The spectral gap from a supersymmetric partner

(a) On the line let W = x³ + x|x| − x/2 and H₋ = −d²/dx² + W² − W′. Its gap Δ is the slowest relaxation rate of the diffusion dX = −2W(X)dt + √2·dB. Bound Δ.
(b) As in (a), with W = x³ + x|x| − 3x.

Bounds are rounded outwards (lower ones down, upper ones up). Percentages come from the rounded numbers as printed.

(a) With Q = d/dx + W, H₋ = Q†Q annihilates the normalizable exp(−∫W). QQ† has the same spectrum without that zero, so Δ is the lowest level of H = QQ† = −d²/dx² + V, with V = W² + W′. V and its ground state are even, so only x > 0 is written. For x > 0, V = x⁶ + 2x⁵ − x³ + 13x²/4 + 2x − 1/2.

The Bakry–Émery bound Δ ≥ inf 2W′ says nothing, as 2W′ = 6x² + 4x − 1 gets down to about −1.0.

For real w(x), integrating ‖ψ′ + wψ‖² by parts gives H = A†A + U, with A = d/dx + w and U = V + w′ − w² (w(0) = 0 leaves no boundary term). As A†A ≥ 0, Δ ≥ inf U, and a number lies under U if the difference can be written with no negative term.

With w = ax, U = x⁶ + 2x⁵ − x³ + (13/4 − a²)x² + 2x + a − 1/2, and inf U is largest near a = 2.51. For w = 5x/2,
  w′ = 5/2 and w² = 25x²/4
  U = x⁶ + 2x⁵ − x³ − 3x² + 2x + 2
  U − 2 = x⁶ + 2x⁵ − x³ − 3x² + 2x = x²(x − 3/4)²(x² + 7x/2 + 75/16) + (65/16)x(x − 111/160)² + 3667x/81920 ≥ 0
so Δ ≥ 2.

With w = kx³ + bx² + ax, U = (1 − k²)x⁶ + (2 − 2bk)x⁵ − (2ak + b²)x⁴ − (2ab + 1)x³ + (−a² + 3k + 13/4)x² + (2b + 2)x + a − 1/2, and inf U is largest near a = 2.74, b = −0.899 and k = 1.00. For w = x³ − 13x²/15 + 41x/15,
  w′ = 3x² − 26x/15 + 41/15 and w² = x⁶ − 26x⁵/15 + 1399x⁴/225 − 1066x³/225 + 1681x²/225
  U = 56x⁵/15 − 1399x⁴/225 + 841x³/225 − 1099x²/900 + 4x/15 + 67/30
  U − 67/30 = x(x − 2/3)²[(56/15)(x − 93/560)² + 9951/381500] + (27889/94176)x(x − 702/835)² ≥ 0
so Δ ≥ 67/30 > 2.233.

No orthogonality is needed for an upper bound on the partner. The state ψ = e^(−a²x²/2) has ⟨xⁿ⁺²⟩/⟨xⁿ⟩ = (n + 1)/(2a²) and ⟨x⟩ = 1/(√π·a), and kinetic energy a²/2. So ⟨H⟩ = a²/2 + 15/(8a⁶) + 4/(√π·a⁵) − 1/(√π·a³) + 13/(8a²) + 2/(√π·a) − 1/2, which has a minimum near a = 1.68, and a = 5/3 gives Δ ≤ 25/18 + 2187/25000 + 972/(3125√π) − 27/(125√π) + 117/200 + 6/(5√π) − 1/2 < 2.293.

So 2.233 ≤ Δ ≤ 2.293, a gap of 2.6% of Δ itself. Numerically (uncertified) Δ ≈ 2.2761. On the same scale the lower bounds 2.000 and 2.233 miss it by 12% and 1.9%, and the upper by 0.74%.

(b) For x > 0, V = x⁶ + 2x⁵ − 5x⁴ − 6x³ + 12x² + 2x − 3.

The Bakry–Émery bound Δ ≥ inf 2W′ says nothing, as 2W′ = 6x² + 4x − 6 gets down to about −6.0.

With w = bx² + ax, U = x⁶ + 2x⁵ − (b² + 5)x⁴ − (2ab + 6)x³ + (12 − a²)x² + (2b + 2)x + a − 3, and inf U is largest near a = 3.26 and b = −1.48. For w = 13x/4 − 3x²/2,
  w′ = 13/4 − 3x and w² = 9x⁴/4 − 39x³/4 + 169x²/16
  U = x⁶ + 2x⁵ − 29x⁴/4 + 15x³/4 + 23x²/16 − x + 1/4
  U − 3/25 = (x − 1/4)²[(x − 1)²(x² + 9x/2 + 123/64) + (1/64)(x − 3)² + 7/400] + 113x²/6400 + 31x/6400 ≥ 0
so Δ ≥ 3/25 = 0.12.

The state ψ = e^(−a²x²/2) has ⟨xⁿ⁺²⟩/⟨xⁿ⟩ = (n + 1)/(2a²) and ⟨x⟩ = 1/(√π·a), and kinetic energy a²/2. So ⟨H⟩ = a²/2 + 15/(8a⁶) + 4/(√π·a⁵) − 15/(4a⁴) − 6/(√π·a³) + 6/a² + 2/(√π·a) − 3, which has a minimum near a = 1.56, and a = 3/2 gives Δ ≤ 9/8 + 40/243 + 128/(243√π) − 20/27 − 16/(9√π) + 8/3 + 4/(3√π) − 3 < 0.262.

So 0.120 ≤ Δ ≤ 0.262, a gap of 60% of Δ itself. Numerically (uncertified) Δ ≈ 0.2383. On the same scale the lower bound misses it by 50%, and the upper by 9.9%.